A donor in a parabolic well and a parallel magnetic field

The confinement has ω_x = 1, and B = 0.2 lies along z. In effective atomic units and without spin, H = ½(p + A)² + ½x² − 1/r, with A = (0, 0.2x, 0). Enclose E, the lowest level with even parity under (x, y) → (−x, −y) and even parity under z → −z, in the 3D continuum.

Bounds, including intermediate ones, are rounded outwards (lower ones down, upper ones up). Gaps and percentages come from the printed numbers.

Expanded, H = H₀ − 1/r with H₀ = ½p² + 0.52x² + 0.2x p_y. Its normal modes have Ω⁴ − 1.04Ω² = 0, or Ω = 0 and 1.0198, and motion along z is free. So its spectrum in the sector starts at E₀ ≈ 0.5099.

By the diamagnetic inequality, 0.43(p + A)² − 1/r ≥ −0.5/0.86. The rest of H is at least 0.1876, so E ≥ −0.3938. Giving 0.425p² to the attraction puts its level n = 1 at −0.5/0.85. Then H₀ − 0.425p² has Ω⁴ − 0.156Ω² = 0, or Ω = 0 and 0.39497, so it's at least 0.1974. Together, E ≥ −0.3909. From above, the trial function e^(−λr) with nℓ, m = 1s, 0 has ⟨H⟩ = 0.5λ² − λ + 0.52/λ², and λ = 1.4 gives E ≤ −0.1546.

To prove E ≥ ε, show that H − ε has no negative eigenvalue. For a share t of the kinetic energy, write H − ε = [t(p² + λ²)/2 − 1/r] + W. The bracket is diagonal in the Sturmians, which are Coulomb functions with the common exponent λ and ⟨1/r⟩ = 1. Its entries are tλn − 1, with n = radial nodes + ℓ + 1, so only the first few are negative. If W ≥ 0, then W ≥ WP(PWP)⁻¹PW for any projector P (Aronszajn), and with P on a few Sturmians that leaves a finite matrix. For one function φ, with w = ⟨s, Wφ⟩ on each Sturmian s, the determinant changes sign, so that one negative eigenvalue is lifted, if ⟨φ, Wφ⟩ + Σw²/(tλn − 1) < 0. Sturmians left out of a table have w = 0.

Take t = 0.56, λ = 1.5 and ε = −0.296. Then H₀ − 0.28p² has Ω⁴ − 0.4576Ω² = 0, or Ω = 0 and 0.67646, so it's at least 0.33823. That is at least ε + tλ²/2 = 0.334, so W ≥ 0. For the single Sturmian φ with nℓ, m = 1s, 0,
  Wφ = [0.66/r − 0.829 + 0.52x² + 0.2x p_y]φ.
The table has each operator's element between s and φ at λ = 1. By scaling, w is their sum with the weights −0.829/1.5 ≈ −0.55267, 0.52/1.5³ ≈ 0.15407 and 0.2/1.5 ≈ 0.13333, plus 0.66 for s = φ.
s (nℓ, m) | overlap | x² | x p_y | w | tλn − 1 | w²/(tλn − 1)
1s, 0 | 1 | 1 | 0 | 0.2614 | −0.16 | −0.4271
2s, 0 | −√2/2 | −3√2/2 | 0 | 0.06396 | 0.68 | 0.006016
3s, 0 | 0 | √3 | 0 | 0.2669 | 1.52 | 0.04687
3d, 2 | 0 | 3/2 | 1/2 | 0.2978 | 1.52 | 0.05835
3d, 0 | 0 | −√6/2 | 0 | −0.1887 | 1.52 | 0.02343
3d, −2 | 0 | 3/2 | −1/2 | 0.1644 | 1.52 | 0.01778
4s, 0 | 0 | −1/2 | 0 | −0.07704 | 2.36 | 0.0025
4d, 2 | 0 | −√6/4 | 0 | −0.09435 | 2.36 | 0.003772
4d, 0 | 0 | 1/2 | 0 | 0.07704 | 2.36 | 0.0025
4d, −2 | 0 | −√6/4 | 0 | −0.09435 | 2.36 | 0.003772
The last column and ⟨φ, Wφ⟩ = 0.2614 add up to −7.1e-4 < 0. That lifts the bracket's only negative entry, so E ≥ −0.296.

A mixture φ = Σ c·s does better, at t = 0.73, λ = 1.2 and ε = −0.266. Then H₀ − 0.365p² has Ω⁴ − 0.2808Ω² = 0, or Ω = 0 and 0.5299, so it's at least 0.26495. That covers ε + tλ²/2 = 0.2596. With ⟨X⟩ for ⟨s, Xφ⟩ at λ = 1.2,
  w = ⟨s, Wφ⟩ = 0.324·n·c − 0.454⟨1⟩ + 0.52⟨x²⟩ + 0.2⟨x p_y⟩.
s (nℓ, m) | c | ⟨1⟩ | ⟨x²⟩ | ⟨x p_y⟩ | w | tλn − 1 | w²/(tλn − 1)
1s, 0 | 6 | 4.4107 | 2.2446 | 0 | 1.1087 | −0.124 | −9.9130
2s, 0 | 1 | −1.8689 | −3.3148 | 0 | −0.22722 | 0.752 | 0.068655
3s, 0 | 0 | −1.0206 | 0.34395 | 0 | 0.64221 | 1.628 | 0.25334
3d, 2 | 0 | 0 | 2.1393 | 1.9107 | 1.4946 | 1.628 | 1.3721
3d, 0 | 0 | 0 | −1.74673 | 0 | −0.90830 | 1.628 | 0.50676
3d, −2 | 0 | 0 | 2.13929 | −1.91074 | 0.73028 | 1.628 | 0.32759
4s, 0 | 0 | 0 | 1.9467 | 0 | 1.0123 | 2.504 | 0.40925
4d, 2 | 0 | 0 | 0.88074 | 0.72169 | 0.60232 | 2.504 | 0.14488
4d, 0 | 0 | 0 | −0.71912 | 0 | −0.37394 | 2.504 | 0.0558
4d, −2 | 0 | 0 | 0.88074 | −0.72169 | 0.31365 | 2.504 | 0.0393
5s, 0 | 0 | 0 | −0.91501 | 0 | −0.47581 | 3.38 | 0.066981
5d, 2 | 0 | 0 | −0.93761 | 0 | −0.48756 | 3.38 | 0.070330
5d, 0 | 0 | 0 | 0.76555 | 0 | 0.39809 | 3.38 | 0.0469
5d, −2 | 0 | 0 | −0.93761 | 0 | −0.48756 | 3.38 | 0.070330
Here Σ cw = 6.425 and the last column sums to −6.481. Their total is negative, so E ≥ −0.266.

Now P takes all Sturmians with n ≤ N. The upper bound is Rayleigh–Ritz's in the same shells, with its own λ, and both are checked in interval arithmetic.
N | functions | λ | t | lower | upper | gap/binding | seconds, given λ
1 | 1 | 1.6 | 0.5 | −0.290 | −0.154 | 0.18 | 0.01
2 | 2 | 2.2 | 0.29 | −0.288 | −0.181 | 0.14 | 0.01
3 | 6 | 1.8 | 0.398 | −0.2508 | −0.2322 | 0.025 | 0.02
5 | 19 | 2 | 0.33 | −0.2428 | −0.2400 | 0.0037 | 0.01
7 | 44 | 2.5 | 0.22 | −0.24157 | −0.24095 | 8.3e-4 | 0.02
10 | 110 | 2 | 0.32 | −0.241145 | −0.241080 | 8.7e-5 | 0.06
14 | 280 | 2.5 | 0.22 | −0.2411021 | −0.24109960 | 3.3e-6 | 0.2
17 | 489 | 3 | 0.15 | −0.24110041 | −0.24110022 | 2.5e-7 | 0.9
λ and t are only roughly tuned in each row, so a row can do worse than an earlier bound. With E₀ ≈ 0.509901951, the binding energy obeys 0.75100217 ≤ E₀ − E ≤ 0.75100237, and relative gaps use its lower end. The earlier lower bounds fall short of the best upper one by 20% (diamagnetic inequality), 20% (shared kinetic energy), 7.3% (one-function projection) and 3.3% (mixture). For a host like GaN (mass 0.22, permittivity 9.5) the energy unit is 66.3 meV, so this level lies about 49.8 meV below E₀ at 25.2 T.

Perturbation theory from −1/2 adds 0.52 at first order, and −0.9689 (ℓ = 0) and −1367/1500 (ℓ = 2) at second order. Its total, −1.86, is below the best lower bound by 216% of the binding energy.

Keeping only the lowest angular momenta, at N = 10 and the same λ, with t searched afresh:
max ℓ | its weight in ψ at N = 17 (uncertified) | lower | upper
0 | 0.9673 | −0.270 | −0.186
2 | 0.0305 | −0.2449 | −0.2355
4 | 0.0020 | −0.24172 | −0.24036
6 | 1.9e-4 | −0.24123 | −0.24098

The best Ritz function's moments (uncertified), with the first trial's in brackets, are ⟨1/r⟩ ≈ 1.23 (1.40), ⟨x²⟩ ≈ 0.362 (0.510), ⟨y²⟩ ≈ 0.725 (0.510), ⟨z²⟩ ≈ 0.731 (0.510) and ⟨L_z⟩ ≈ 0.0233 (0).

Other levels, bounded the same way:
sector | level | lower | upper | level − E ≥ | ≤
even m, odd in z | 1 | 0.3076 | 0.3152 | 0.5487 | 0.5564
odd m, even in z | 1 | 0.3040 | 0.3114 | 0.5451 | 0.5526

Varying a factor on the confining frequencies:
factor | E₀ | binding at least | at most
0.3 | 0.1803 | 0.63490 | 0.63492
0.7 | 0.3640 | 0.70827 | 0.70828
1 | 0.5099 | 0.75100 | 0.75101
1.4 | 0.7071 | 0.79663 | 0.79665